Kambe's coupling scheme for a Heisenberg magnet on a graph of six sites and eleven bonds

Site i has spin sᵢ and spin vector Sᵢ (ħ = 1). Find the lowest eigenvalue E₀, and the fields h at which the magnetization jumps when −hΣᵢ Sᵢᶻ is added, for
  (a) H = 3S₁·S₂ + 2S₁·S₄ + 2S₁·S₅ + 2S₁·S₆ + 2S₂·S₄ + 2S₂·S₅ + 2S₂·S₆ + 2S₃·S₄ + 2S₃·S₅ + 2S₃·S₆ + 3S₅·S₆, with all spins 1
  (b) H = −S₁·S₂ + 2S₁·S₄ + 2S₁·S₅ + 2S₁·S₆ + 2S₂·S₄ + 2S₂·S₅ + 2S₂·S₆ + 2S₃·S₄ + 2S₃·S₅ + 2S₃·S₆ − 2S₅·S₆, with all spins 1
  (c) H = 2S₁·S₂ + 3S₁·S₄ + 3S₁·S₅ + 3S₁·S₆ + 3S₂·S₄ + 3S₂·S₅ + 3S₂·S₆ + 3S₃·S₄ + 3S₃·S₅ + 3S₃·S₆ − S₅·S₆, with all spins 1/2
  (d) H = 2S₁·S₂ + 2S₁·S₄ + 2S₁·S₅ + 2S₁·S₆ + 2S₂·S₄ + 2S₂·S₅ + 2S₂·S₆ + 2S₃·S₄ + 2S₃·S₅ + 2S₃·S₆ + S₅·S₆, with all spins 1/2

(a) Let A = S₁ + S₂, B = A + S₃, C = S₅ + S₆, D = S₄ + C, S = B + D. Then
  H = 3S₁·S₂ + 3S₅·S₆ + 2B·D = (3/2)A² − B² + (3/2)C² − D² + S² − 12.
These squares commute, a group of spin p has the square p(p + 1), and only the triangle rule ties their spins. For each spin of each group, keep the least sum of the terms within it, with the spins of its two parts that reach it:
  For A, spin 0 gives 0; 1 gives 3; 2 gives 9
  For B, spin 0 from (1, 1) gives 3; 1 from (0, 1) gives −2; 2 from (1, 1) gives 3 − 6 = −3; 3 from (2, 1) gives 9 − 12 = −3
  For C, spin 0 gives 0; 1 gives 3; 2 gives 9
  For D, spin 0 from (1, 1) gives 3; 1 from (1, 0) gives −2; 2 from (1, 1) gives 3 − 6 = −3; 3 from (1, 2) gives 9 − 12 = −3
  For S, spin 0 from (2, 2) gives −3 − 3 = −6; 1 from (2, 2) gives −3 − 3 + 2 = −4; 2 from (2, 2) gives −3 − 3 + 6 = 0; 3 from (2, 2) gives −3 − 3 + 12 = 6; 4 from (2, 2) gives −3 − 3 + 20 = 14; 5 from (2, 3) gives −3 − 3 + 30 = 24; 6 from (3, 3) gives −3 − 3 + 42 = 36

So E₀ = −6 − 12 = −18, at total spin 0. Minimizing each square separately would give −36, 100% too low. The slopes of the lower convex hull of the last line are the fields: the magnetization jumps to 1 at h = 2, to 2 at h = 4, to 3 at h = 6, to 4 at h = 8, to 5 at h = 10 and to 6 at h = 12.

(b) With the same groups,
  H = −S₁·S₂ − 2S₅·S₆ + 2B·D = −(1/2)A² − B² − C² − D² + S² + 6.
The least partial sums are
  For A, spin 0 gives 0; 1 gives −1; 2 gives −3
  For B, spin 0 from (1, 1) gives −1; 1 from (2, 1) gives −3 − 2 = −5; 2 from (2, 1) gives −3 − 6 = −9; 3 from (2, 1) gives −3 − 12 = −15
  For C, spin 0 gives 0; 1 gives −2; 2 gives −6
  For D, spin 0 from (1, 1) gives −2; 1 from (1, 2) gives −6 − 2 = −8; 2 from (1, 2) gives −6 − 6 = −12; 3 from (1, 2) gives −6 − 12 = −18
  For S, spin 0 from (3, 3) gives −15 − 18 = −33; 1 from (3, 3) gives −15 − 18 + 2 = −31; 2 from (3, 3) gives −15 − 18 + 6 = −27; 3 from (3, 3) gives −15 − 18 + 12 = −21; 4 from (3, 3) gives −15 − 18 + 20 = −13; 5 from (3, 3) gives −15 − 18 + 30 = −3; 6 from (3, 3) gives −15 − 18 + 42 = 9

So E₀ = −33 + 6 = −27, at total spin 0. Every square is at its own optimum. The magnetization jumps to 1 at h = 2, to 2 at h = 4, to 3 at h = 6, to 4 at h = 8, to 5 at h = 10 and to 6 at h = 12.

(c) With the same groups,
  H = 2S₁·S₂ − S₅·S₆ + 3B·D = A² − (3/2)B² − (1/2)C² − (3/2)D² + (3/2)S² − 3/4.
The least partial sums are
  For A, spin 0 gives 0; 1 gives 2
  For B, spin 1/2 from (0, 1/2) gives −9/8; 3/2 from (1, 1/2) gives 2 − 45/8 = −29/8
  For C, spin 0 gives 0; 1 gives −1
  For D, spin 1/2 from (1/2, 1) gives −1 − 9/8 = −17/8; 3/2 from (1/2, 1) gives −1 − 45/8 = −53/8
  For S, spin 0 from (3/2, 3/2) gives −29/8 − 53/8 = −41/4; 1 from (3/2, 3/2) gives −29/8 − 53/8 + 3 = −29/4; 2 from (3/2, 3/2) gives −29/8 − 53/8 + 9 = −5/4; 3 from (3/2, 3/2) gives −29/8 − 53/8 + 18 = 31/4

So E₀ = −41/4 − 3/4 = −11, at total spin 0. Minimizing each square separately would give −13, 18% too low. The magnetization jumps to 1 at h = 3, to 2 at h = 6 and to 3 at h = 9.

(d) With the same groups,
  H = 2S₁·S₂ + S₅·S₆ + 2B·D = A² − B² + (1/2)C² − D² + S² − 9/4.
The least partial sums are
  For A, spin 0 gives 0; 1 gives 2
  For B, spin 1/2 from (0, 1/2) gives −3/4; 3/2 from (1, 1/2) gives 2 − 15/4 = −7/4
  For C, spin 0 gives 0; 1 gives 1
  For D, spin 1/2 from (1/2, 0) gives −3/4; 3/2 from (1/2, 1) gives 1 − 15/4 = −11/4
  For S, spin 0 from (3/2, 3/2) gives −7/4 − 11/4 = −9/2; 1 from (3/2, 3/2) gives −7/4 − 11/4 + 2 = −5/2; 2 from (3/2, 3/2) gives −7/4 − 11/4 + 6 = 3/2; 3 from (3/2, 3/2) gives −7/4 − 11/4 + 12 = 15/2

So E₀ = −9/2 − 9/4 = −27/4, at total spin 0. Minimizing each square separately would give −39/4, 44% too low. The magnetization jumps to 1 at h = 2, to 2 at h = 4 and to 3 at h = 6.